A lower bound worked in full for H₂CAsH, (4e, 4o)

The model geometry is planar Cs, with these bond lengths in Å: C–As 1.78; C–H1 1.09; C–H2 1.09; As–H3 1.53. Angles: H1–C–As 120°, H2–C–As 125°, H3–As–C 96°. Dihedral: H1–C–As–H3 180°. H is the Coulomb Hamiltonian of 4 electrons in the 4 natural orbitals of a ¹A′ CASSCF/def2-SVP solution, with 19 inner orbitals (15 a′, 4 a″) kept full.

Orbitals (Cs labels; main atomic weights):
1 (a′): σ(C–H2); H2 1s 44%, C 2p 41%
2 (a″): π(C–As); As 4p 51%, C 2p 48%
3 (a″): π*(C–As); C 2p 51%, As 4p 49%
4 (a′): σ*(C–H2); H2 1s 54%, C 2p 25%

With E_pq = Σ_σ a†_pσ a_qσ, and leaving out the constant energy of the nuclei and inner orbitals, H = Σ h_pq E_pq + ½ Σ (pq|rs)(E_pq E_rs − δ_qr E_ps). The integrals below, rounded to whole millihartrees (mEh), define this finite model, whose lower bounds say nothing about the continuum. Those not related to them by permutation symmetry are zero.
h₁₁ = −2025, h₂₂ = −1374, h₃₃ = −1228, h₄₄ = −1145, h₁₄ = 147, h₂₃ = 286
(11|11) = 691, (22|22) = 371, (33|33) = 390, (44|44) = 704, (11|22) = 339, (11|33) = 364, (11|44) = 669, (22|33) = 371, (22|44) = 340, (33|44) = 369
(12|12) = 16, (13|13) = 22, (14|14) = 165, (23|23) = 118, (24|24) = 11, (34|34) = 18
(11|14) = −24, (11|23) = −134, (12|13) = −18, (12|24) = −10, (12|34) = 14, (13|24) = 13, (13|34) = −17, (14|22) = −66, (14|23) = 46, (14|33) = −82, (14|44) = −17, (22|23) = −41, (23|33) = −54, (23|44) = −140, (24|34) = −14

Enclose its lowest singlet energy E by a trial state and a certificate short enough to check.

Energy bounds are rounded outwards (lower ones down, upper ones up), and floors on eigenvalues and the certificate's constant are rounded down. Gaps come from the printed energies.

The determinant Φ with occupations |2200⟩ has E₀ = 2h₁₁ + 2h₂₂ + (11|11) + (22|22) + 4(11|22) − 2(12|12) = −4412. These orthogonal functions have its spin:
E₃₂²Φ/2, with coupling to Φ (23|23) = 118, lies −2h₂₂ + 2h₃₃ − (22|22) + (33|33) − 4(11|22) + 4(11|33) + 2(12|12) − 2(13|13) = 399 above it
E₄₁²Φ/2, with coupling to Φ (14|14) = 165, lies −2h₁₁ + 2h₄₄ − (11|11) + (44|44) − 4(11|22) + 4(22|44) + 2(12|12) − 2(24|24) = 1787 above it
E₃₂E₄₁Φ, with squared norm 4 and coupling to Φ −2(13|24) + 4(14|23) = 158
E₃₁²E₄₂²Φ/4, with coupling to Φ 0
On Φ and these, H − E₀ has the lower triangle [0; 118, 399; 165, 0, 1787; 158, 156, 156, 5366; 0, 165, 118, 158, 2200]. The coefficients 1, −0.27, −0.09, −0.02, 0.03 give E ≤ −4412 − 53.3052/1.0835 ≤ −4461.19. Full CI, which is numerically exact, gives E ≤ −4462.592, so the correlation energy E₀ − E is 50.592 mEh.

On 4 electrons, H is a sum over pairs of K = (h + h′)/3 + v, where h and h′ act on the pair's two electrons and v is their repulsion. A singlet has on average 3 singlet and 3 triplet pairs. Each costs at least K's lowest eigenvalue for its spin (the D condition). The normalized pair 11 has 2×(−2025)/3 + 691 = −659.0, and 12 has (−2025 − 1374)/3 + 339 ± 16. Here are K's blocks, as rounded lower triangles, each with a floor on its eigenvalues that was proved by exact elimination.
Singlet 11, 14, 22, 23, 33, 44: [−659.0; 35.4, −222.7; 16.0, −14.1, −545.0; −25.5, 27.0, 76.8, −378.3; 22.0, −24.0, 118.0, 58.5, −428.7; 165.0, 45.3, 11.0, −19.8, 18.0, −59.3] ≥ −706.7
Singlet 12, 13, 24, 34: [−778.0; −56.7, −698.3; −27.0, 60.0, −488.7; 59.0, −50.0, −58.7, −404.0] ≥ −809.9
Triplet 12, 13, 24, 34: [−810.0; −20.7, −742.3; 7.0, −32.0, −510.7; −33.0, 16.0, −30.7, −440.0] ≥ −817.9
Triplet 14, 23: [−552.7; 1.0, −614.3] ≥ −614.4
So E ≥ −3×809.9 − 3×817.9 = −4883.4, a gap of 832% of the correlation energy.

Holes give the Q condition. The full shell has the Fock elements F₁₁ = −2025 + 691 + 2×339 − 16 + 2×364 − 22 + 2×669 − 165 = 1207, F₂₂ = −1374 + 371 + 2×339 − 16 + 2×371 − 118 + 2×340 − 11 = 952, F₃₃ = −1228 + 390 + 2×364 − 22 + 2×371 − 118 + 2×369 − 18 = 1212, F₄₄ = −1145 + 704 + 2×669 − 165 + 2×340 − 11 + 2×369 − 18 = 2121, F₁₄ = −163 and F₂₃ = −325, and the energy tr(h + F) = −280. Its 4 holes have −F for h and the same repulsion, and form 3 singlet and 3 triplet pairs.
Singlet 11, 14, 22, 23, 33, 44: [−113.7; 42.9, −275.3; 16.0, −14.1, −263.7; −25.5, 27.0, 95.2, −232.3; 22.0, −24.0, 118.0, 76.8, −418.0; 165.0, 52.8, 11.0, −19.8, 18.0, −710.0] ≥ −757.4
Singlet 12, 13, 24, 34: [−364.7; −43.7, −420.3; −21.7, 60.0, −673.3; 59.0, −44.7, −45.7, −724.0] ≥ −755.4
Triplet 12, 13, 24, 34: [−396.7; −7.7, −464.3; 1.7, −32.0, −695.3; −33.0, 10.7, −17.7, −760.0] ≥ −767.3
Triplet 14, 23: [−605.3; 1.0, −468.3] ≥ −605.4
So E ≥ −280 − 3×757.4 − 3×767.3 = −4854.1, a gap of 774%.

Subtracting squares first does better. Let γ_pq = ⟨E_pq⟩ and Γ_pq,rs = Σ_στ ⟨a†_pσ a†_qτ a_sτ a_rσ⟩ = Γ_qp,sr = Γ_rs,pq in a real state, so that ⟨H⟩ = Σ h_pq γ_pq + ½ Σ (pr|qs) Γ_pq,rs. ‖B‖² is ⟨B†B⟩ summed over any spin components, P†_pq = a†_p↑a†_q↓ + a†_q↑a†_p↓ (one term if p = q), and σ_pq = a†_p σ a_q with Pauli's matrices.
s₁ = ‖P†₂₂ + 0.34P†₂₃ + 0.26P†₃₃‖² = 1.2988 − 1.1156γ₂₂ − 0.1832γ₃₃ − 0.8568γ₂₃ + 0.5Γ₂₂,₂₂ + 0.1156Γ₂₃,₂₃ + 0.1156Γ₂₃,₃₂ + 0.0338Γ₃₃,₃₃ + 0.68Γ₂₂,₂₃ + 0.26Γ₂₂,₃₃ + 0.1768Γ₂₃,₃₃
s₂ = ‖P†₁₁ + 0.4P†₁₄ + 0.1P†₄₄‖² = 1.33 − 1.16γ₁₁ − 0.17γ₄₄ − 0.88γ₁₄ + 0.5Γ₁₁,₁₁ + 0.16Γ₁₄,₁₄ + 0.16Γ₁₄,₄₁ + 0.005Γ₄₄,₄₄ + 0.8Γ₁₁,₁₄ + 0.1Γ₁₁,₄₄ + 0.08Γ₁₄,₄₄
s₃ = ‖E₁₄ + 0.16E₂₃ + 0.11E₃₂ + 0.11E₄₁‖² = 0.0121γ₁₁ + 0.0121γ₂₂ + 0.0256γ₃₃ + γ₄₄ + 1.0121Γ₁₄,₄₁ + 0.0377Γ₂₃,₃₂ + 0.22Γ₁₁,₄₄ + 0.2552Γ₁₂,₄₃ + 0.3442Γ₁₃,₄₂ + 0.0352Γ₂₂,₃₃
s₄ = ‖P†₁₂ − 0.92P†₁₃ + 0.11P†₃₄‖² = 3.717 − 1.8464γ₁₁ − γ₂₂ − 0.8585γ₃₃ − 0.0121γ₄₄ + 0.2024γ₁₄ + 1.84γ₂₃ + Γ₁₂,₁₂ + Γ₁₂,₂₁ + 0.8464Γ₁₃,₁₃ + 0.8464Γ₁₃,₃₁ + 0.0121Γ₃₄,₃₄ + 0.0121Γ₃₄,₄₃ − 1.84Γ₁₂,₁₃ − 1.84Γ₁₂,₃₁ + 0.22Γ₁₂,₃₄ + 0.22Γ₁₂,₄₃ − 0.2024Γ₁₃,₃₄ − 0.2024Γ₁₃,₄₃
s₅ = ‖σ₁₁ + 0.35σ₂₂‖² = 3γ₁₁ + 0.3675γ₂₂ − 3Γ₁₁,₁₁ − 0.7Γ₁₂,₁₂ − 1.4Γ₁₂,₂₁ − 0.3675Γ₂₂,₂₂
s₆ = ‖P†₁₁ + 0.1P†₄₄ + 0.06P†₂₂ + 0.04P†₃₃‖² = 1.0152 − γ₁₁ − 0.0036γ₂₂ − 0.0016γ₃₃ − 0.01γ₄₄ + 0.5Γ₁₁,₁₁ + 0.0018Γ₂₂,₂₂ + 0.0008Γ₃₃,₃₃ + 0.005Γ₄₄,₄₄ + 0.06Γ₁₁,₂₂ + 0.04Γ₁₁,₃₃ + 0.1Γ₁₁,₄₄ + 0.0024Γ₂₂,₃₃ + 0.006Γ₂₂,₄₄ + 0.004Γ₃₃,₄₄
s₇ = ‖E₁₂ + 0.31E₄₃ − 0.1E₂₁‖² = 0.01γ₁₁ + γ₂₂ + 0.0961γ₃₃ + 1.01Γ₁₂,₂₁ + 0.0961Γ₃₄,₄₃ − 0.2Γ₁₁,₂₂ + 0.62Γ₁₃,₂₄ − 0.062Γ₁₄,₂₃
s₈ = ‖σ₂₂ + 0.68σ₁₄‖² = 3γ₂₂ + 1.3872γ₄₄ − 0.9248Γ₁₄,₁₄ − 0.4624Γ₁₄,₄₁ − 3Γ₂₂,₂₂ − 2.72Γ₁₂,₂₄ − 1.36Γ₁₂,₄₂
s₉ = ‖σ₁₄ + 0.52σ₂₃ − 0.17σ₃₂ − 0.11σ₄₁‖² = 0.0363γ₁₁ + 0.0867γ₂₂ + 0.8112γ₃₃ + 3γ₄₄ − 2.0242Γ₁₄,₁₄ − 1.0121Γ₁₄,₄₁ − 0.5986Γ₂₃,₂₃ − 0.2993Γ₂₃,₃₂ + 0.66Γ₁₁,₄₄ + 0.9088Γ₁₂,₃₄ + 0.4544Γ₁₂,₄₃ − 2.1548Γ₁₃,₂₄ − 1.0774Γ₁₃,₄₂ + 0.5304Γ₂₂,₃₃
s₁₀ = ‖P†₂₃ − 0.66P†₁₁‖² = 2.4356 − 0.4356γ₁₁ − γ₂₂ − γ₃₃ + 0.2178Γ₁₁,₁₁ + Γ₂₃,₂₃ + Γ₂₃,₃₂ − 1.32Γ₁₁,₂₃

In ⟨H⟩ − 182.6s₁ − 78s₂ − 275s₃ − 18s₄ − 61.6s₅ − 495s₆ − 84s₇ − 6.5s₈ − 20s₉ − 22.7s₁₀, these coefficients change:
constant: −1.2988×182.6 − 1.33×78 − 3.717×18 − 1.0152×495 − 2.4356×22.7 ≥ −965.62
γ₁₁: −2025 + 1.16×78 − 0.0121×275 + 1.8464×18 − 3×61.6 + 495 − 0.01×84 − 0.0363×20 + 0.4356×22.7 ≈ −1586.09
γ₂₂: −1374 + 1.1156×182.6 − 0.0121×275 + 18 − 0.3675×61.6 + 0.0036×495 − 84 − 3×6.5 − 0.0867×20 + 22.7 ≈ −1259.01
γ₃₃: −1228 + 0.1832×182.6 − 0.0256×275 + 0.8585×18 + 0.0016×495 − 0.0961×84 − 0.8112×20 + 22.7 ≈ −1186.94
γ₄₄: −1145 + 0.17×78 − 275 + 0.0121×18 + 0.01×495 − 1.3872×6.5 − 3×20 ≈ −1470.59
γ₁₄: 294 + 0.88×78 − 0.2024×18 ≈ 359
γ₂₃: 572 + 0.8568×182.6 − 1.84×18 ≈ 695.33
Γ₁₁,₁₁: 345.5 − 0.5×78 + 3×61.6 − 0.5×495 − 0.2178×22.7 ≈ 238.86
Γ₁₂,₁₂: 339 − 18 + 0.7×61.6 = 364.12
Γ₁₂,₂₁: 16 − 18 + 1.4×61.6 − 1.01×84 = −0.6
Γ₁₃,₁₃: 364 − 0.8464×18 ≈ 348.76
Γ₁₃,₃₁: 22 − 0.8464×18 ≈ 6.76
Γ₁₄,₁₄: 669 − 0.16×78 + 0.9248×6.5 + 2.0242×20 ≈ 703.02
Γ₁₄,₄₁: 165 − 0.16×78 − 1.0121×275 + 0.4624×6.5 + 1.0121×20 ≈ −102.56
Γ₂₂,₂₂: 185.5 − 0.5×182.6 + 0.3675×61.6 − 0.0018×495 + 3×6.5 ≈ 135.45
Γ₂₃,₂₃: 371 − 0.1156×182.6 + 0.5986×20 − 22.7 ≈ 339.16
Γ₂₃,₃₂: 118 − 0.1156×182.6 − 0.0377×275 + 0.2993×20 − 22.7 ≈ 69.81
Γ₃₃,₃₃: 195 − 0.0338×182.6 − 0.0008×495 ≈ 188.43
Γ₃₄,₃₄: 369 − 0.0121×18 ≈ 368.78
Γ₃₄,₄₃: 18 − 0.0121×18 − 0.0961×84 ≈ 9.71
Γ₄₄,₄₄: 352 − 0.005×78 − 0.005×495 ≈ 349.14
Γ₁₁,₁₄: −48 − 0.8×78 = −110.4
Γ₁₁,₂₂: 16 − 0.06×495 + 0.2×84 = 3.1
Γ₁₁,₂₃: −36 + 1.32×22.7 ≈ −6.04
Γ₁₁,₃₃: 22 − 0.04×495 = 2.2
Γ₁₁,₄₄: 165 − 0.1×78 − 0.22×275 − 0.1×495 − 0.66×20 = 34
Γ₁₂,₁₃: −268 + 1.84×18 = −234.88
Γ₁₂,₂₄: −20 + 2.72×6.5 = −2.32
Γ₁₂,₃₁: −36 + 1.84×18 = −2.88
Γ₁₂,₃₄: 26 − 0.22×18 − 0.9088×20 ≈ 3.86
Γ₁₂,₄₂: −132 + 1.36×6.5 = −123.16
Γ₁₂,₄₃: 92 − 0.2552×275 − 0.22×18 − 0.4544×20 ≈ 8.77
Γ₁₃,₂₄: 28 − 0.62×84 + 2.1548×20 ≈ 19.02
Γ₁₃,₃₄: −34 + 0.2024×18 ≈ −30.36
Γ₁₃,₄₂: 92 − 0.3442×275 + 1.0774×20 ≈ 18.89
Γ₁₃,₄₃: −164 + 0.2024×18 ≈ −160.36
Γ₁₄,₂₃: 28 + 0.062×84 ≈ 33.21
Γ₁₄,₄₄: −34 − 0.08×78 = −40.24
Γ₂₂,₂₃: −82 − 0.68×182.6 ≈ −206.17
Γ₂₂,₃₃: 118 − 0.26×182.6 − 0.0352×275 − 0.0024×495 − 0.5304×20 ≈ 49.05
Γ₂₂,₄₄: 11 − 0.006×495 = 8.03
Γ₂₃,₃₃: −108 − 0.1768×182.6 ≈ −140.28
Γ₃₃,₄₄: 18 − 0.004×495 = 16.02
Sharing each, unrounded, among its equal moments gives new integrals, and a new K.
Singlet 11, 14, 22, 23, 33, 44: [−579.68; 6.55, −418.44; 3.10, −14.14, −568.45; −4.27, 29.60, 18.11, −406.34; 2.20, −24.04, 49.05, 64.70, −414.43; 34.00, 56.16, 8.03, −19.80, 16.02, −282.12] ≥ −585.42
Singlet 12, 13, 24, 34: [−584.85; −2.99, −568.81; −2.91, 18.95, −558.87; 6.32, −35.52, −38.11, −507.35] ≥ −585.49
Triplet 12, 13, 24, 34: [−583.65; −0.11, −582.34; 0.59, 0.06, −580.87; −2.45, 5.17, −10.11, −526.77] ≥ −583.79
Triplet 14, 23: [−213.32; 3.60, −545.96] ≥ −546.01
So E ≥ −965.62 − 3×585.49 − 3×583.79 = −4473.46, a gap of 21%, and with the short trial state −4473.46 ≤ E ≤ −4461.19.

What each square buys, with the weights optimized afresh each time:
square | E ≥ with those up to it | E ≥ with all but it
s₁ | −4677 | −4558.2
s₂ | −4632.0 | −4488.4
s₃ | −4602.3 | −4511.2
s₄ | −4573.9 | −4502.4
s₅ | −4558.5 | −4571.6
s₆ | −4549.6 | −4553.5
s₇ | −4484.1 | −4549.6
s₈ | −4481.8 | −4479.8
s₉ | −4475.1 | −4479.8
s₁₀ | −4473.0 | −4475.1

A semidefinite program over all squares of aa, a†a† and a†a (DQG) certifies −4464.378 (a gap of 3.5%, in 0.02 s). Adding T1 and T2′, the sums of two squares of cubic operators whose three-electron terms cancel, gives −4462.599 (a gap of 0.014%, in 0.04 s).